40 spin-polarized electrons in a three-dimensional parabolic dot

N = 40 spin-polarized electrons have H = Σ½(pᵢ² + rᵢ²) + ΣV(rᵢⱼ) on ℝ³, in oscillator units, with V = 0.5/r for each of 780 pair distances r. This is Hooke's atom with ω = 4 in atomic units. E is the ground-state energy.

Bounds are rounded outwards (lower ones down, upper ones up), and the constants in the Onsager bound in the safe direction. Gaps come from the printed numbers.

Filling shells gives 1 × 1.5 + 3 × 2.5 + 6 × 3.5 + 10 × 4.5 + 15 × 5.5 + 5 × 6.5 = 190 for V = 0, of which 188.5 is internal. Keeping fractions x of the internal kinetic energy and y of the trap leaves 188.5√(xy).

Tangent: convexity in r² gives 1/r ≥ 3/(2 × 3.6) − r²/(2 × 3.6³). Over 780 pairs that uses 40 × 0.5/3.6³ = 0.42867 of the trap, so E ≥ 1.5 + 188.5√0.57133 + 585/3.6, at least 306.48.

Pairs: give them 0.02 of the kinetic energy and 0.45 of the trap, as 0.04p²/40 + 0.45r²/80 + 0.5/r each. Its levels are certified to be at least 0.2160 in odd states. So E ≥ 1.5 + 188.5√(0.98 × 0.55) + 780 × 0.2160 ≥ 308.37. Giving them everything, as Hall and Post do, yields 262.64.

Onsager: centre a countercharge 40 on the centre of mass, ρ = 0, filling a ball of radius 3.45. Its potential is at least 60(1 − ρ²/35.7075)/3.45, and its self-energy is 960/3.45. Spreading each electron in a ball of radius 3.45/∛40 costs at most 0.9∛40/3.45. As field energy is positive, ΣV + 0.48705 × ½Σρᵢ² ≥ 0.5 × (417.391 − 35.687) up to rounding, so E ≥ 1.5 + 188.5√0.51295 + 190.852, at least 327.35.

From above, average the C(21, 5) determinants of least quanta at internal frequency Ω. By relative quanta q, with 1/r in units of √(Ω/2π):
q | pairs | ⟨1/r⟩ | product
1 | 14415/64 | 4/3 | 300.313
3 | 4565/16 | 1 | 285.313
5 | 6125/32 | 5/6 | 159.505
7 | 1125/16 | 35/48 | 51.270
9 | 495/64 | 21/32 | 5.076
The sum is 801.477, so the energy is 1.5 + 94.25(Ω + 1/Ω) + 159.872√Ω, and Ω = 0.71 gives E ≤ 335.88.

Relative to the shift 335.88 − 190, the gaps are 20% for the tangent, 19% for pairs and 5.8% for Onsager, so 327.35 ≤ E ≤ 335.88.

For other N:
N | free | tangent point | tangent bound | radius | Onsager | Ω | upper
20 | 75 | 3.1 | 107.37 | 3 | 111.67 | 0.78 | 115.05
39 | 183.5 | 3.55 | 294.74 | 3.45 | 314.52 | 0.71 | 322.76
41 | 196.5 | 3.6 | 318.33 | 3.5 | 340.32 | 0.7 | 349.14
80 | 474 | 4.2 | 886.28 | 4.05 | 972.34 | 0.62 | 992.80